The scattering length of the finite-range potential r⁴(1 − r) in the s wave, bounded by its Born series

In the continuum in three dimensions, H = −∇² + g v(r) (ħ = 1, mass ½), with v(r) = r⁴(1 − r) for r < 1 and v = 0 beyond. At zero energy and ℓ = 0 the radial function R approaches 1 − a/r. How tightly do N Born terms confine a at g = 600 and g = −43, and what changes with ℓ = 1?

Bounds are rounded outwards (lower ones down, upper ones up), as is the limit on the eigenvalues x, but coefficients in formulas go to the nearest. Percentages, except shares of μ, come from the printed numbers.

Expand R = Σ(−g)ⁿfₙ from the free solution f₀ = 1. Later orders are bounded and solve −fₙ₊₁″ − 2fₙ₊₁′/r = v fₙ with fₙ₊₁′(1) = −fₙ₊₁(1). Then a = m₀g − m₁g² + m₂g³ − …, with mₙ = fₙ₊₁(1).

v f₀ = r⁴ − r⁵
f₁ = 1/42 − r⁶/42 + r⁷/56
m₀ = 1/56 ≈ 0.01785714
v f₁ = r⁴/42 − r⁵/42 − r¹⁰/42 + r¹¹/24 − r¹²/56
f₂ = 47/91728 − r⁶/1764 + r⁷/2352 + r¹²/6552 − r¹³/4368 + r¹⁴/11760
m₁ = 29/76440 ≈ 0.0003793825
v f₂ = 47r⁴/91728 − 47r⁵/91728 − r¹⁰/1764 + r¹¹/1008 − r¹²/2352 + r¹⁶/6552 − 5r¹⁷/13104 + r¹⁸/3185 − r¹⁹/11760
f₃ = 7513/686240100 − 47r⁶/3852576 + 47r⁷/5136768 + r¹²/275184 − r¹³/183456 + r¹⁴/493920 − r¹⁸/2240784 + r¹⁹/995904 − r²⁰/1337700 + r²¹/5433120
m₂ = 43481/5367922560 ≈ 8.100154×10⁻⁶
m₃ ≈ 1.729889×10⁻⁷, m₄ ≈ 3.694445×10⁻⁹, m₅ ≈ 7.890064×10⁻¹¹, m₆ ≈ 1.685046×10⁻¹²

These are moments of a positive measure μ on the eigenvalues x of the Birman–Schwinger kernel K = √v (−∇²)⁻¹ √v, and a = ∫ g dμ/(1 + gx). Here Tr K = 1/42 ≈ 0.023810 and Tr K² = 1/2184 ≈ 0.00045788, which exceeds each x², so 0 < x < 1/46. For g > −46, Jensen's inequality for dμ shows that (g/56)/(1 + 29g/1365) is below a for repulsion and above it for attraction. For x dμ it gives a ≤ g/56 − (29g²/76440)/(1 + 43481g/2036496). For (1 − 46x)dμ, whose mean is (m₁ − 46m₂)/(m₀ − 46m₁) = 18185/1088472, it gives a ≥ 0.00175196g/(1 + 18185g/1088472) + 0.0161052g/(1 + g/46). With m₀m₂ − m₁² ≈ 7.1451×10⁻¹⁰, m₀m₃ − m₁m₂ ≈ 1.6030×10⁻¹¹ and m₁m₃ − m₂² ≈ 1.6460×10⁻¹⁴, the two-point Gauss rule sharpens the first formula to (g/56 + 0.0000212467g²)/(1 + 0.0224352g + 0.0000230374g²). Decimals are shown rounded, while these formulas, the Born sums and the bounds use unrounded ones. The tables use such rules for N moments, fixing nodes at the ends of the range as needed (Radau, Lobatto), and gaps are relative to a as found by direct integration.

At g = 600 the series diverges, its radius being below m₀/m₁ ≈ 47.07:
N | Born sum | lower | upper | gap
1 | 10.71 | 0.762 | 10.72 | 1230%
2 | −125.9 | 0.779 | 0.989 | 26%
3 | 1624 | 0.783 | 0.825 | 5.2%
4 | −20800 | 0.80700 | 0.823 | 2.0%
5 | 266500 | 0.80705 | 0.80772 | 0.083%
6 | −3415000 | 0.8076062 | 0.807710 | 0.013%
7 | 4.376×10⁷ | 0.8076065 | 0.80761033 | 0.00047%
Direct integration (uncertified) gives 0.80761000, so the upper bound has 96% of the slack at N = 4. The hard sphere's a ≤ 1 beats the upper bound up to N = 1.

At g = −43 the sector has no bound state, since 43 < 46:
N | Born sum | lower | upper | gap
1 | −0.7679 | −11.78 | −0.76 | 118%
2 | −1.469 | −11.53 | −8.88 | 28%
3 | −2.113 | −10.89 | −9.331 | 17%
4 | −2.705 | −9.63 | −9.35493 | 2.9%
5 | −3.248 | −9.3568 | −9.3550568 | 0.019%
Direct integration (uncertified) gives −9.3550586, so the four-term sum misses by 71% and the Gauss rule by 0.0014%.

With ℓ = 1, R approaches r − a/r², R/r = Σ(−g)ⁿfₙ, f₀ = 1 and −fₙ₊₁″ − 4fₙ₊₁′/r = v fₙ with fₙ₊₁′(1) = −3fₙ₊₁(1):
v f₀ = r⁴ − r⁵
f₁ = 1/126 − r⁶/54 + r⁷/70
m₀ = 1/270 ≈ 0.003703704
v f₁ = r⁴/126 − r⁵/126 − r¹⁰/54 + 31r¹¹/945 − r¹²/70
f₂ = 307/6191640 − r⁶/6804 + r⁷/8820 + r¹²/9720 − 31r¹³/196560 + r¹⁴/16660
m₁ = 7/330480 ≈ 0.00002118131
m₂ ≈ 1.250367×10⁻⁷, m₃ ≈ 7.410979×10⁻¹⁰
Now Tr K = 1/126 ≈ 0.0079365, so 0 < x < 1/126. For g > −126, 0.00305026g/(1 + 3403g/648945) + 0.000653446g/(1 + g/126) ≤ a ≤ g/270 − (7g²/330480)/(1 + 19759g/3347190). At g = 600 that is 0.509 ≤ a ≤ 0.544, around the integrated 0.53090, a gap of 6.6% instead of 5.2%. The Gauss rule (g/270 + 3.51697×10⁻⁶ g²)/(1 + 0.00666854g + 4.37714×10⁻⁶ g²) gives a ≥ 0.53039. Numerically, the largest x is 1/168.6 instead of 1/46.82, and its share of μ 96% instead of 99%.